Sums of squares for the gap of a 5-state chain with a matrix-product ground state

On an infinite chain with the states |0⟩, |1⟩, |2⟩, |3⟩, |4⟩, Ω has amplitudes ⋯A(s₁)A(s₂)⋯, where
A(0) = [[0,0,0], [1,0,−1], [0,0,0]]
A(1) = [[1,0,1], [0,0,0], [−1,0,−1]]
A(2) = [[0,0,1], [0,−1,0], [0,0,0]]
A(3) = [[0,1,0], [0,0,−1], [0,0,0]]
A(4) = [[1,0,0], [0,0,0], [0,0,0]]
In H = Σhᵢ, each h projects 2 adjacent sites on the kernel of their density matrix in Ω. Bound the bulk gap Δ.

All bounds are rounded outwards (lower ones down, upper ones up). The percentage width comes from the printed bounds.

The entries of A(s₁)A(s₂) give the 2-site states that occur in Ω:
(1,1): |14⟩ − |21⟩ + |30⟩ + |41⟩ + |44⟩
(1,2): |13⟩ − |32⟩ + |43⟩
(1,3): |12⟩ − |21⟩ − |30⟩ − |33⟩ + |41⟩ + |42⟩
(2,1): 2|01⟩ + |04⟩ − |20⟩ + |31⟩
(2,2): |03⟩ + |22⟩
(2,3): 2|01⟩ + |02⟩ + |20⟩ + |23⟩ + |31⟩
(3,1): −|14⟩
(3,2): −|13⟩
(3,3): −|12⟩
They span 9 of 25 dimensions. Products of length 2 span all 3×3 matrices and 3 sites have exactly 9 zero-energy states. So on any longer stretch those differ only by their end indices, and Ω is the infinite chain's only one. The range of h, split into the parts P that it does not mix, is the orthogonal complement, spanned by these orthogonal vectors (squared norms in brackets):
P₁: φ₁ = |00⟩ (1); φ₂ = |10⟩ (1); φ₃ = |11⟩ (1); φ₄ = |24⟩ (1); φ₅ = |34⟩ (1); φ₆ = |40⟩ (1)
P₂: φ₇ = |02⟩ − |23⟩ (2); φ₈ = |02⟩ − |20⟩ + |23⟩ − |31⟩ (4); φ₉ = 2|04⟩ + |20⟩ − |31⟩ (6); φ₁₀ = 6|01⟩ − 3|02⟩ − 4|04⟩ + |20⟩ − 3|23⟩ − 7|31⟩ (120)
P₃: φ₁₁ = |03⟩ − |22⟩ (2)
P₄: φ₁₂ = |21⟩ + |41⟩ (2); φ₁₃ = |33⟩ + |42⟩ (2); φ₁₄ = |21⟩ − |33⟩ − |41⟩ + |42⟩ + 2|44⟩ (8); φ₁₅ = |21⟩ + 8|30⟩ − 5|33⟩ − |41⟩ + 5|42⟩ − 6|44⟩ (152)
P₅: φ₁₆ = |32⟩ + |43⟩ (2)

The transfer map E(X) = ΣA(s)XA(s)ᵀ is [[2,1,1,1,2], [−1,−1,0,−1,−1], [1,−1,1,−1,2], [−1,−1,0,−1,−1], [1,1,0,1,1]] on X₁₁,X₁₃,X₂₂,X₃₁,X₃₃ and [[0,0,−1,−1], [0,0,−1,−1], [0,0,0,0], [0,0,0,0]] on X₁₂,X₂₁,X₂₃,X₃₂. From x⁶(x − 3)(x² + x + 1) = 0 its top eigenvalue is λ = 3, with left eigenvector L = [[6,0,2], [0,3,0], [2,0,7]] and right R = [[4,0,−1], [0,4,0], [−1,0,1]]. The next in modulus is 1.00e^(±0.67πi), so the correlation length is 0.910.

Upper bound. Superpose, with phases zˣ = e^(ikx), the states in which site x has B in place of A, where B(0) = 0, B(1) = 0, B(2) = 4e₁₃ + 4e₂₂ + e₃₃, B(3) = e₃₂, B(4) = 4e₁₁ + e₃₁ in matrix units eᵢⱼ. A term of H feels only the copies with B under it, and each φ with N ≠ 0 contributes:
φ | N = ⟨φ|BA + zAB⟩ | tr(N†LNR)/‖φ‖²
φ₄ | ze₁₁ | 24
φ₅ | −ze₂₁ | 12
φ₇ | −ze₁₂ + (4+3z)e₂₃ | 99/2 + 36 cos k
φ₈ | ze₁₂ − 4e₂₁ + 3ze₂₃ | 243/4 + 18 cos k
φ₉ | (4+6z)e₂₁ − 4e₂₃ | 128 + 120 cos k
φ₁₀ | −3ze₁₂ + (4−12z)e₂₁ + (8−9z)e₂₃ | 577/40 − (33/5) cos k
φ₁₁ | −ze₁₃ + (4+3z)e₂₂ | 153 + 144 cos k
φ₁₃ | (4+4z)e₁₃ − ze₂₂ | 102 + 96 cos k
φ₁₄ | 8ze₁₁ + (−4+4z)e₁₃ + ze₂₂ | 339/2 + 24 cos k
φ₁₅ | (−32−24z)e₁₁ + (12+20z)e₁₃ + 5ze₂₂ | 13083/38 + (6360/19) cos k
φ₁₆ | (4+4z)e₁₂ − ze₂₃ | 771/2 + 384 cos k
The sum 1442.96 + (109263/95) cos k, over λ²tr(LR) = 351, is the energy per site: 0.8343 at k = π. Less their component 10/13 along Ω, copies 0,1,2,3 sites apart overlap by 6.37, 1.35, 0.987, −0.513, and the Fourier sum of all overlaps is the squared norm per site, 87/13. So Δ ≤ 0.125. The single mode Σₓe^(ikx)(Oₓ − ⟨O⟩)Ω with O = |1⟩⟨1| and k = π gives 0.164. Optimizing B on 1, 2, 3 sites (36, 180, 900 parameters, 11 s) gives Δ ≤ 0.0990, 0.0882, 0.0876 at k = 35π/48.

Lower bounds. Let εₘ be the least nonzero level of m consecutive terms with open ends. Terms more than 1 apart commute, so their products are ≥ 0, and ‖h‖ ≤ 1. Squaring the block and adding its translates, as Knabe did, then gives Δ ≥ (mεₘ − 1)/(m − 1), which no length below makes positive. More flexibly, a semidefinite program makes Σᵢⱼhᵢhⱼ/(m − |i − j|) − γΣhᵢ/m + Y⊗1 − 1⊗Y ≥ 0 on the block, where Y acts on the excited states of m − 1 terms, within each class of strings that they connect. Over all translates Y cancels and only distant products are missing, so H² ≥ γH and Δ ≥ γ.
m | largest matrix | εₘ ≥ | unknowns in Y | γ | seconds
2 | 24 | 0.0572 | 28 | fails (≈ −0.42) | 0.1
3 | 124 | 0.0676 | 1022 | 0.0569 | 3

What mattered at m = 3. Each version of that inequality is limited by a worst block state (uncertified), whose products at distance 0, 1, … add up to about the best γ, in units of its energy. With Y = 0 it has 40, 52, 8% of its energy on successive terms, whereas Y forces equal shares.
version | % of its energy in the leading parts of h | products by distance | γ
Y = 0 | P₂: 51, P₄: 25, P₁: 17, P₅: 5, the rest: 2 | 1.000, −1.392, 0.039 | none
no products beyond distance 1 | P₄: 41, P₂: 33, P₁: 19, P₅: 4, the rest: 3 | 1.000, −1.086 | none
full | P₄: 47, P₂: 31, P₁: 17, P₅: 3, the rest: 2 | 1.0000, −0.9986, 0.0555 | 0.0569
The best trial state puts 17, 29, 1, 49, 4% of its energy in P₁, P₂, P₃, P₄, P₅.

So 0.0569 ≤ Δ ≤ 0.0876, a width of 35% of the upper bound. A ring of 6 sites has gap 0.0882 (uncertified), but these bounds are for the infinite chain.